Anticommutation bounds for the Kitaev model in a field on an 8-site fragment of the triangular lattice

With Pauli matrices X, Y, Z on 8 sites, H is the sum of
−XᵢXⱼ on i–j = 2–3, 4–5, 6–7
−3YᵢYⱼ on i–j = 1–3, 5–6, 7–8
−2ZᵢZⱼ on i–j = 1–2, 3–5, 6–8
−Zᵢ on every site
Bound its lowest eigenvalue E₀.

Bounds, including those on the stars' eigenvalues, are rounded outwards (lower ones down, upper ones up). Percentages come from the printed bounds.

The 17 terms alone give E₀ ≥ −11×1 − 3×3 − 3×2 = −26. If strings P anticommute in pairs, (Σ cP)² = Σ c². Split H into such groups, and add up their minima:
  −X₂X₃ − 3Y₁Y₃ − 2Z₁Z₂ ≥ −√14
  −X₄X₅ − 3Y₅Y₆ − 2Z₃Z₅ ≥ −√14
  −X₆X₇ − 3Y₇Y₈ − 2Z₆Z₈ ≥ −√14
  the 8 terms left, one by one, ≥ −8
So E₀ ≥ −3×√14 − 8×1 ≥ −19.225.

Halving some terms between two groups does better:
  −0.5X₂X₃ − 1.5Y₁Y₃ − 2Z₁Z₂ ≥ −√6.5
  −0.5X₂X₃ − 1.5Y₁Y₃ − Z₃ ≥ −√3.5
  −0.5X₄X₅ − 1.5Y₅Y₆ − 2Z₃Z₅ ≥ −√6.5
  −0.5X₄X₅ − 1.5Y₅Y₆ − Z₅ ≥ −√3.5
  −0.5X₆X₇ − 1.5Y₇Y₈ − 2Z₆Z₈ ≥ −√6.5
  −0.5X₆X₇ − 1.5Y₇Y₈ − Z₇ ≥ −√3.5
  the 5 terms left, one by one, ≥ −5
So E₀ ≥ −3×√6.5 − 3×√3.5 − 5×1 ≥ −18.262.

Or split H into stars, each with the field on a site and half of each of its bonds. Their lowest eigenvalues are at least −2.501 for {1,8}, −2.062 for {2}, −2.55 for {3,5,6}, −1.119 for {4} and −1.871 for {7}, so E₀ ≥ −17.704.

From above, take a stabilizer state with Z₁ = Z₂ = Z₃ = Z₄ = Z₅ = Z₆ = Z₇ = Z₈ = +1. Then Z₁Z₂ = Z₁·Z₂ = +1, Z₃Z₅ = Z₃·Z₅ = +1 and Z₆Z₈ = Z₆·Z₈ = +1. The other 6 terms average 0, as each anticommutes with one of these (X₂X₃ with Z₂, X₄X₅ with Z₄, X₆X₇ with Z₆, Y₁Y₃ with Z₁, Y₅Y₆ with Z₅, Y₇Y₈ with Z₇). So E₀ ≤ −3×2 − 8×1 = −14.

Diagonalization certifies −16.80465 ≤ E₀ ≤ −16.80464. Relative to that upper bound, the groups are 8.7% off, the stars 5.4% and the stabilizer state 17%. A moment bound minimizes ⟨H⟩ requiring only ⟨O†O⟩ ≥ 0, for O in the span of 1 and:
  the 24 single Paulis (62 moments after symmetry): E₀ ≥ −19.513, 16% off
  the 17 terms, knowing only which anticommute (Lovász): E₀ ≥ −17.308, 3.0% off
  the terms, with their true products (119 moments): E₀ ≥ −17.016, 1.3% off
  + all strings on a site or bond (542 moments, 0.2 s): E₀ ≥ −16.8100, 0.032% off
  + products of touching terms (675 moments, 0.3 s): E₀ ≥ −16.80470, <0.001% off
  + products of any two terms (1649 moments, 3 s): E₀ ≥ −16.80465, <0.001% off

Uncertified means of each type of term:
term | Lovász | last relaxation | a ground state
XX | 0.202 | 0.184 | 0.184
YY | 0.590 | 0.528 | 0.528
ZZ | 0.782 | 0.764 | 0.764
Z | 0.838 | 0.865 | 0.865